Temple's bound by hand for the lowest S level of charges −2, −1, +4 with masses 3, 2, 12

Particles 1, 2 and 3 have charges −2, −1, +4 and masses 3, 2, 12, and move in continuous space. With ħ = 1,
H = p₁²/6 + p₂²/4 + p₃²/24 − 8/r₁ − 4/r₂ + 2/r₁₂,
where r₁ and r₂ are measured from particle 3 and p₃ = −p₁ − p₂.
The S sector has L = 0 and even parity. Its continuum starts at E∞ = −76.8, the 1s energy of the pair (1, 3), whose reduced mass is 2.4. Enclose its lowest level E₁ with a single exponential, relative to the binding energy B = E∞ − E₁.

Bounds are rounded outwards (lower ones down, upper ones up). Gaps and the final percentages come from the printed numbers.

Removing the recoil. Particle 3's kinetic energy and a share of particle 1's attraction form a hydrogenic problem, so p₃²/24 − 1.6/r₁ ≥ −12 × 1.6²/2. That leaves an atom with a fixed centre:
H ≥ H′ = p₁²/6 + p₂²/4 − 6.4/r₁ − 4/r₂ + 2/r₁₂ − 15.36

The next level. Removing the positive term 2/r₁₂ lowers the first levels to −92.8 (1s1s), −80.8 (1s2s), −78.5777… (1s3s) and −77.8 (1s4s). On 1s1s, 1s2s and 1s3s, r₁₂ has the matrix D ≈ [0.20666, −0.066166, −0.028571; −0.066166, 0.75512, −0.22999; −0.028571, −0.22999, 1.6898], and by Cauchy–Schwarz 1/r₁₂ is at least the operator that is D⁻¹ on them and 0 elsewhere (Bazley's projection). Adding 2D⁻¹ to their energies gives [−82.7697, 0.9708, 0.3017; 0.9708, −77.9429, 0.4053; 0.3017, 0.4053, −77.3339], with eigenvalues −82.966, −78.043 and −77.037. 1s4s and the higher states stay put, so, rounding down, E₂ ≥ −78.05. With no level in between, (H − E₁)(H + 78.05) ≥ 0, which is Temple's E₁ ≥ ⟨H⟩ − σ²/(−78.05 − ⟨H⟩) for a state with ⟨H⟩ < −78.05 and variance σ².

An uncorrelated function. Take φ = exp(−19.2r₁ − 1.2r₂), with θᵢ the angle at particle i:
Hφ/φ = −77.22 − 3.3/r₂ + 2/r₁₂ − 1.92 cos θ₃.
Here ⟨1/r₂⟩ = 1.2, ⟨1/r₁₂⟩ = 5856/4913 and ⟨cos θ₃⟩ = 0, so ⟨H⟩ ≈ −77.2200 − 3.9600 + 2.3839 = −78.7961, which rounds up to −78.796. Also ⟨1/r₁₂²⟩ ≈ 2.788, ⟨1/r₂²⟩ = 2.88, ⟨1/(r₂r₁₂)⟩ = 19008/7225, ⟨cos² θ₃⟩ = 1/3 and ⟨cos θ₃/r₁₂⟩ = 1536/24565. The covariances of 1/r₂, 1/r₁₂ and cos θ₃ are
[1.440, 1.201, 0; 1.201, 1.367, 0.06253; 0, 0.06253, 0.3333].
Weighted by the coefficients in Hφ/φ, the diagonal gives 15.68 + 5.47 + 1.23 and the cross terms −16.33, so σ² ≈ 6.05. Subtracting 6.05/0.746 gives −86.91 ≤ E₁ ≤ −78.796.

A correlated function. Take φ = exp(−19.2r₁ − r₂ − 0.15r₁₂):
Hφ/φ ≈ −77.1010 − 41/(12r₂) + 2.125/r₁₂ − 0.96 cos θ₁ − 0.075 cos θ₂ − 1.6 cos θ₃.
Here ⟨1/r₂⟩ ≈ 1.1491, ⟨1/r₁₂⟩ ≈ 1.1438, ⟨cos θ₁⟩ ≈ 0.051760, ⟨cos θ₂⟩ ≈ 0.99380 and ⟨cos θ₃⟩ ≈ 0.0077640, so ⟨H⟩ ≈ −77.1010 − 3.9261 + 2.4306 − 0.0497 − 0.0745 − 0.0124 = −78.7331, which rounds up to −78.733. The covariances of 1/r₂, 1/r₁₂, cos θ₁, cos θ₂ and cos θ₃ are
[1.3141, 1.1108, 0.057855, −0.020933, −1.6354e-4; 1.1108, 1.2675, −0.0010611, −0.020372, 0.057855; 0.057855, −0.0010611, 0.33286, −0.0010611, −0.32986; −0.020933, −0.020372, −0.0010611, 0.0011013, −0.0010902; −1.6354e-4, 0.057855, −0.32986, −0.0010902, 0.33342].
Weighted by the coefficients in Hφ/φ, the diagonal gives 15.34 + 5.72 + 0.31 + 0.000006 + 0.85 and the cross terms −17.16, so σ² ≈ 5.06. Subtracting 5.06/0.683 gives −86.15 ≤ E₁ ≤ −78.733.

For scale, a separate calculation with 91 Hylleraas terms gives −80.6893 ≤ E₁ ≤ −80.6860, whose upper end gives B ≈ 3.89. These are several choices of exp(−αr₁ − βr₂ + γr₁₂), some tuned on a coarse grid:
choice | α, β, γ | E₁ ≤ | σ² | E₁ ≥ | gap/B
hydrogenic | 19.2, 48/7, 0 | −78.449 | 111 | −357 | 72
tuned for ⟨H⟩ at γ = 0 | 19.2, 3.8, 0 | −80.5689 | 32.54 | −93.49 | 3.3
tuned for Temple at γ = 0 | 19.2, 1.2, 0 | −78.796 | 6.05 | −86.91 | 2.1
tuned for ⟨H⟩ | 19, 3.6, −0.3 | −80.58512 | 38.546 | −95.79 | 3.9
tuned for Temple | 19.2, 1, −0.15 | −78.733 | 5.06 | −86.15 | 1.9
exact cusps | 19.2, 48/7, 2.4 | −78.82 | 204 | −344 | 68

One more term, ψ = (1 + t f) exp(−19.2r₁ − r₂ − 0.15r₁₂), with t chosen for the lower bound:
f | t | E₁ ≤ | σ² | E₁ ≥ | gap/B
r₁₂² | −0.028 | −78.8319 | 5.518 | −85.89 | 1.8
r₂² | −0.041 | −78.874 | 5.86 | −85.99 | 1.8
The table leaves out f = r₁₂, r₁r₂ cos θ₃, (r₁ − r₂)², r₁r₂, r₁, r₂ and (r₁₂ − r₂), each of which removes under 3% of the lower bound's error. For f = r₁₂², in Lehmann's form, E₁ ≥ −78.05 + ‖(H + 78.05)ψ‖²/⟨ψ|H + 78.05|ψ⟩ ≈ −78.05 − (5.531 + 8.728t + 158.0t²)/(0.6831 − 0.4974t − 8.664t²), which at t = −0.028 is at least −85.89.

Measured from −80.6860, that function's upper bound is 48% of B higher and its lower bound 130% lower, against 310% without repulsion. Bazley's small matrix itself gives E₁ ≥ −82.97, which is 59% lower, and so beats every Temple bound from these one- and two-term functions.